Forces and potentials from energy bounds for ¹Σg⁺, ³Σu⁺ and ¹Σu⁺ in LiHe₂⁵⁺ (line, R = 2 bohr)

Two electrons move in the continuum around fixed nuclei: He(1), Li and He(2) lie on a line in that order, with spacing R, where R = 2. In atomic units Ĥ = h₁ + h₂ + 1/r₁₂, with h = −∇²/2 − 2/r_He(1) − 3/r_Li − 2/r_He(2). Energies omit the nuclear repulsion, 2·6/2 + 4/4 = 7. The point group is D∞h, of whose rotations about the z axis only multiples of 45° are used to sort the states. In each of the sectors ¹Σg⁺ (totally symmetric), ³Σu⁺ (transforming like z) and ¹Σu⁺, the levels are E₀ ≤ E₁ ≤ …, with each multiplet counted once. What does an enclosure of E₀ prove about the exact state?

Bounds are rounded outwards (lower ones and ρ down, upper ones up), and the factor 2λ + 2c − s is rounded up. Relative widths come from the printed numbers.

Certified lower bounds on the levels of h include −6.505 (1σg), −4.101 (1σu), −4.006 (2σg), −2.613 (2σu), −2.559 (3σg) and −1.810 (3σu). Their sums bound the levels of Ĥ, as the repulsion is positive. Bazley's projection, 1/r₁₂ ≥ (Q r₁₂ Q)⁻¹ with Q spanned by the pairs of 36 orbitals, restores part of it:

sector | some low configurations without repulsion | Bazley's E₀ ≥ | Bazley's E₁ ≥
¹Σg⁺ | (1σg)² −13.010, 1σg 2σg −10.511, 1σg 3σg −9.064 | −11.446 | −9.951
³Σu⁺ | 1σg 1σu −10.606, 1σg 2σu −9.118, 1σg 3σu −8.315 | −10.065 | −8.431
¹Σu⁺ | 1σg 1σu −10.606, 1σg 2σu −9.118, 1σg 3σu −8.315 | −10.044 | −8.346

A normalized ψ of K correlated Gaussians has λ = ⟨Ĥ⟩ and r = (Ĥ − λ)ψ. Even with half its kinetic energy, h is certified to stay above −12.9. So with T the electrons' kinetic energy and any s > 0, Ĥ + c ≥ (T + s)/2 for c = 25.8 + s/2. Given ρ ≤ E₁ and μ ≥ ⟨r|(Ĥ + c)⁻¹|r⟩, the weighted Temple inequality bounds λ − E₀ by ε = μ(ρ + c)/(ρ − λ). Where Bazley's bound on E₀ is closer, ε is the distance to that. The part χ of ψ orthogonal to the exact state lies above ρ and has ⟨χ|Ĥ − E₀|χ⟩ ≤ ε, so ‖χ‖² ≤ b = ε/(ρ − λ) and ⟨χ|T|χ⟩ ≤ τ = 2ε + (2λ + 2c − s)b. By hydrogen's inequality ⟨χ|1/r|χ⟩ ≤ ‖χ‖‖∇χ‖, its 1/r₁₂ is at most √(bτ), and its Σ1/r over both electrons twice that. For an operator A ≥ 0, √⟨A⟩ obeys the triangle inequality, so the exact mean lies between the two values (√⟨ψ|A|ψ⟩ ± √⟨χ|A|χ⟩)², once the larger is divided by 1 − b. Each step is rounded outwards, with μ covering the rounding of λ, and each ± has one more unit in its last digit for the rounding of the root before it.

¹Σg⁺ has ρ = −9.951, s = 5 and c = 28.3. Some smaller bases give:

K | λ | μ | ε | b | τ | √(T in ψ) ± √τ | exact T
16 | −11.3007 | 0.00657 | 0.0894 | 0.0663 | 2.11 | 2.68 ± 1.47 | [1, 19]
32 | −11.30318 | 0.000648 | 0.00880 | 0.00651 | 0.207 | 2.679 ± 0.456 | [4.9, 9.9]
64 | −11.303434 | 4.54×10⁻⁵ | 0.000616 | 0.000456 | 0.0145 | 2.679 ± 0.122 | [6.5, 7.9]

At K = 128 (22 s), λ = −11.3034501 and μ = 3.27×10⁻⁶. Rounding up, ε = 0.0000444, b = 0.0000444/1.3524501 = 3.29×10⁻⁵, τ = 2·0.0000444 + 29.00·3.29×10⁻⁵ = 0.00105 and √(bτ) = 0.000186.

A | mean in ψ | its root ± √(bound in χ) | exact mean | relative width
T | 7.17569 | 2.6787 ± 0.0326 | [7.00, 7.36] | 5.0%
1/r₁₂ | 1.53512 | 1.2390 ± 0.0138 | [1.501, 1.570] | 4.5%
Σ1/r_He(1) | 1.02115 | 1.0105 ± 0.0194 | [0.982, 1.061] | 7.7%
Σ1/r_Li | 5.30988 | 2.3043 ± 0.0194 | [5.22, 5.40] | 3.4%

³Σu⁺ has ρ = −8.431, s = 5 and c = 28.3. Some smaller bases give:

K | λ | μ | ε | b | τ | √(T in ψ) ± √τ | exact T
32 | −10.0546 | 0.00126 | 0.0104 | 0.00641 | 0.223 | 2.535 ± 0.474 | [4.2, 9.2]
64 | −10.05512 | 0.000114 | 0.00140 | 0.000863 | 0.0300 | 2.535 ± 0.175 | [5.5, 7.4]
128 | −10.0551696 | 7.33×10⁻⁶ | 0.0000897 | 5.53×10⁻⁵ | 0.00193 | 2.5353 ± 0.0441 | [6.20, 6.66]

At K = 256 (82 s), λ = −10.0551719 and μ = 1.29×10⁻⁶. Rounding up, ε = 0.0000158, b = 0.0000158/1.6241719 = 9.73×10⁻⁶, τ = 2·0.0000158 + 31.49·9.73×10⁻⁶ = 0.000338 and √(bτ) = 5.74×10⁻⁵.

A | mean in ψ | its root ± √(bound in χ) | exact mean | relative width
T | 6.42763 | 2.5353 ± 0.0185 | [6.33, 6.53] | 3.1%
1/r₁₂ | 0.532148 | 0.72948 ± 0.00759 | [0.521, 0.544] | 4.3%
Σ1/r_He(1) | 1.60965 | 1.2687 ± 0.0109 | [1.582, 1.638] | 3.5%
Σ1/r_Li | 3.52546 | 1.8776 ± 0.0109 | [3.484, 3.567] | 2.4%

¹Σu⁺ has ρ = −8.346, s = 5 and c = 28.3. Some smaller bases give:

K | λ | μ | ε | b | τ | √(T in ψ) ± √τ | exact T
32 | −10.0315 | 0.00120 | 0.0125 | 0.00742 | 0.260 | 2.556 ± 0.511 | [4.1, 9.5]
64 | −10.03206 | 0.000104 | 0.00124 | 0.000736 | 0.0257 | 2.556 ± 0.162 | [5.7, 7.4]
128 | −10.0320999 | 7.32×10⁻⁶ | 0.0000867 | 5.15×10⁻⁵ | 0.00180 | 2.5564 ± 0.0426 | [6.31, 6.76]

At K = 256 (69 s), λ = −10.0321023 and μ = 1.29×10⁻⁶. Rounding up, ε = 0.0000153, b = 0.0000153/1.6861023 = 9.08×10⁻⁶, τ = 2·0.0000153 + 31.54·9.08×10⁻⁶ = 0.000317 and √(bτ) = 5.37×10⁻⁵.

A | mean in ψ | its root ± √(bound in χ) | exact mean | relative width
T | 6.53523 | 2.5564 ± 0.0180 | [6.44, 6.63] | 2.9%
1/r₁₂ | 0.544510 | 0.73791 ± 0.00734 | [0.533, 0.556] | 4.2%
Σ1/r_He(1) | 1.61993 | 1.2728 ± 0.0105 | [1.593, 1.647] | 3.3%
Σ1/r_Li | 3.54404 | 1.8826 ± 0.0105 | [3.504, 3.584] | 2.3%

The total energy E is E₀ ∈ [λ − ε, λ] plus the centres' own 7. The virial theorem gives the force on a uniform stretch, −R dE/dR = E + ⟨T⟩:

state | E | E + ⟨T⟩ | dE/dR | the frame tends to
¹Σg⁺ | [−4.3035, −4.3034] | [2.6965, 3.0566] | [−1.53, −1.34] | expand
³Σu⁺ | [−3.0552, −3.0551] | [3.2748, 3.4749] | [−1.74, −1.63] | expand
¹Σu⁺ | [−3.0322, −3.0321] | [3.4078, 3.5979] | [−1.799, −1.703] | expand

The exact means are ordered (with overlapping ones in braces) as follows.
T: {³Σu⁺, ¹Σu⁺} < ¹Σg⁺
1/r₁₂: {³Σu⁺, ¹Σu⁺} < ¹Σg⁺
Σ1/r_He(1): ¹Σg⁺ < {³Σu⁺, ¹Σu⁺}
Σ1/r_Li: {³Σu⁺, ¹Σu⁺} < ¹Σg⁺